Stability against breakup of charges (+2, −1, −1, −1) of masses (10, 3, 3, 1)

Four point charges move in continuous three-dimensional space, with H = Σ pᵢ²/2mᵢ + Σᵢ<ⱼ qᵢqⱼ/rᵢⱼ and ħ = 1. Particles 1 to 4 have charges +2, −1, −1, −1 and masses 10, 3, 3, 1. E is the bottom of the spectrum, at zero total momentum, with identical particles symmetric in space. Labels such as 12 name groups of particles. Is there a bound state, and by how much?

All bounds are rounded outwards (lower ones down, upper ones up). Percentages come from the printed numbers and, except the first trial function's, are rounded down.

By the HVZ theorem the continuum starts at the lowest breakup into two fragments. A trial energy proves binding only against lower bounds on those. A fragment with no attraction counts as 0, and a pair with attraction −g/r and ν = 1/mᵢ + 1/mⱼ has −g²/(2ν). Triples are bounded below by a verified local energy (Barta) or by their pairs. Upper bounds come from Gaussians or from their own breakups. Rounded outwards:
12, 13: g = 2, ν = 13/30, energy [−4.61539, −4.61538]
14: g = 2, ν = 1.1, energy [−1.81819, −1.81818]
123: [−6.69008, −6.67221], at least 44% below its pair 12
124, 134: [−5.15416, −5.14220], at least 11% below its pair 12

The breakups, up to symmetry, are:
fragments | their charges | energy
123 + 4 | 0, −1 | [−6.69008, −6.67221]
124 + 3 | 0, −1 | [−5.15416, −5.14220]
12 + 34 | +1, −2 | [−4.61539, −4.61538]
14 + 23 | +1, −2 | [−1.81819, −1.81818]
234 + 1 | −3, +2 | 0
The lowest is 123 + 4.

A first trial function is exp(−Σ aᵢⱼrᵢⱼ²), with a₁₂ = a₁₃ = 4.1, a₁₄ = 0.0063 and the rest zero. Its kinetic energy is (3/2)Σaν ≈ (3/2)(2 × 4.1 × 13/30 + 0.0063 × 1.1) ≈ 5.34. Each ⟨1/r⟩ is √(8/(πΩ)), where Ω is the pair's resistance in a network of conductances aᵢⱼ: Ω₁₂ = Ω₁₃ = 0.2439, Ω₁₄ = 158.7, Ω₂₃ = 0.4878, Ω₂₄ = Ω₃₄ = 159.0. The potential energy is −4 × 3.231 − 2 × 0.1267 + 2.285 + 2 × 0.1266 ≈ −10.64. The total, about −5.30, is 21% short of −6.69008.

Sums of such Gaussians, symmetrized and with every aᵢⱼ locally optimized as a random search adds terms, under a growing cap on their widths, give in ball arithmetic the upper bounds U. Margins are relative, and rounded down.
Gaussians | U | margin below −6.69008 | below −6.67221 (no proof) | seconds
1 | −5.889 | −12.0% | −11.8% | 0.06
3 | −6.573 | −1.76% | −1.49% | 0.2
8 | −6.657 | −0.495% | −0.228% | 0.7
20 | −6.66967 | −0.306% | −0.0381% | 1.4
60 | −6.67037 | −0.295% | −0.0276% | 2.9
200 | −6.67197 | −0.271% | −0.00360% | 12

The best U stays 2.4×10⁻⁴ above the fragments' upper bound, with ⟨r₂₄⟩ = 72 in the last trial state. So no binding is found, though these bounds don't exclude it. A separate splitting of H into triples gives E ≥ −6.739, so the binding energy is at most 0.0668.